A Landau-level droplet of nine bosons at L = 40 with Gaussian repulsion: bounds from smaller clusters

Nine bosons in the plane are restricted to one Landau level, with orbitals of angular momentum 0, 1, 2, … and total angular momentum L = 40, which leaves 13,338 states. A pair of relative angular momentum m (even) has the energy V_m = (9/10)^m, as for a Gaussian potential in the lowest level. Bound the least interaction energy E.

Bounds are rounded outwards (lower ones down, upper ones up), the certificate's constant down, and the first term of each S(x) up. Gaps come from the printed numbers.

The energy is Σ V_m n_m, where n_m ≥ 0 is the mean number of pairs with that m, so conditions on the n_m bound it from below. The m of the 36 pairs sum to 9/2 times the part of L that isn't in the centre of mass, so Σ m n_m ≤ 9·40/2 = 180, a mean m ≤ 5. The optimum, on the convex hull of V_m, is n₄ = 18 and n₆ = 18, with V₄ = 0.6561 and V₆ ≈ 0.5314, so E ≥ 18·0.6561 + 18·0.5314 → 21.37.

The guiding-centre structure factor at wave number √x is a mean square. Averaged over directions, that says S(x) = 4.5 exp(x/2) + Σ n_m L_m(x) ≥ 0, with Laguerre's L_m. With the first term rounded up, that optimum has S(0.7) ≈ 6.39 + 18·(−0.549) + 18·(−0.527) ≈ −13.0. Imposing it at 19 points up to x = 5 gives 22.31, at n₀ ≈ 8.20, n₄ ≈ 0.438, n₆ ≈ 20.33 and n₈ ≈ 7.03 (rounded afterwards). The rounded certificate is V_m ≥ 0.9151 − 0.056 m + 0.082 L_m(0.6) + 0.0019 L_m(4) for m = 0, 2, …, 40, so E ≥ 36·0.9151 − 0.056·180 − 0.082·6.08 − 0.0019·33.26 ≥ 22.30. The unrounded certificate, which isn't printed, proves the stronger 22.31.

Clusters give another bound. Let e_k(M) be the least energy of k particles with angular momentum M. Any k of the nine have the same energy per pair as the whole, and a mean internal M ≤ 40(k − 1)/8, so the lower convex hull of e_k over all M ≤ 40 bounds that energy. Only M near the mean are listed, but the hull also takes in the others, bounded by diagonalization or by the hull for k − 1.
k = 3, mean M ≤ 10: for M = 5 to 15, e₃ ≥ 2.3484, 2.2052, 2.1562, 2.0283, 1.8906, 1.8745, 1.7533, 1.6209, 1.6209, 1.5152, 1.3897. The hull rests on M = 9 and 12, so E ≥ (36/3)·[(2/3)·1.8906 + (1/3)·1.6209] ≥ 21.60.
k = 4, mean M ≤ 15: for M = 10 to 20, e₄ ≥ 4.3241, 4.1853, 4.032, 3.9438, 3.8177, 3.6907, 3.5473, 3.4957, 3.3779, 3.2611, 3.1273. The hull rests on M = 12 and 16, so E ≥ (36/6)·[(1/4)·4.032 + (3/4)·3.5473] ≥ 22.01.
k = 5, mean M ≤ 20: for M = 15 to 25, e₅ ≥ 6.927, 6.7989, 6.6396, 6.4777, 6.3434, 6.1737, 6.0703, 5.9339, 5.792, 5.6745, 5.5186. The hull rests on M = 20, so E ≥ (36/10)·6.1737 ≥ 22.22.

From above, the best single configuration, in the orbitals 4⁸ 8¹ (exponents are occupations), has n₀, n₂, …, n₁₄ ≈ 9.59, 4.49, 5.07, 6.02, 8.79, 0.12, 1.93, 0 and, from all its unrounded n_m, E ≤ 24.12. Diagonalization gives 6.14, 5.12, 6.14, 7.43, 7.33, 2.29, 1.32, 0.21 and E ≤ 22.65.
bound | largest matrix | E ≥ | gap/22.65 | time
pairs | 1 | 21.37 | 5.7% | –
pairs and S(x) | 1 | 22.31 | 1.5% | 10 ms
k = 3 | 27 | 21.60 | 4.6% | 20 ms
k = 4 | 150 | 22.01 | 2.8% | 40 ms
k = 5 | 918 | 22.22 | 1.9% | 0.8 s

For L = 37 to 42, the best of these methods, rerun at each L (reaching k = 5, 5, 5, 5, 4 and 4, with clusters capped at 1,600 states), put E in [23.07, 23.42], [22.82, 23.16], [22.57, 22.89], [22.31, 22.65], [22.07, 22.42], [21.85, 22.18].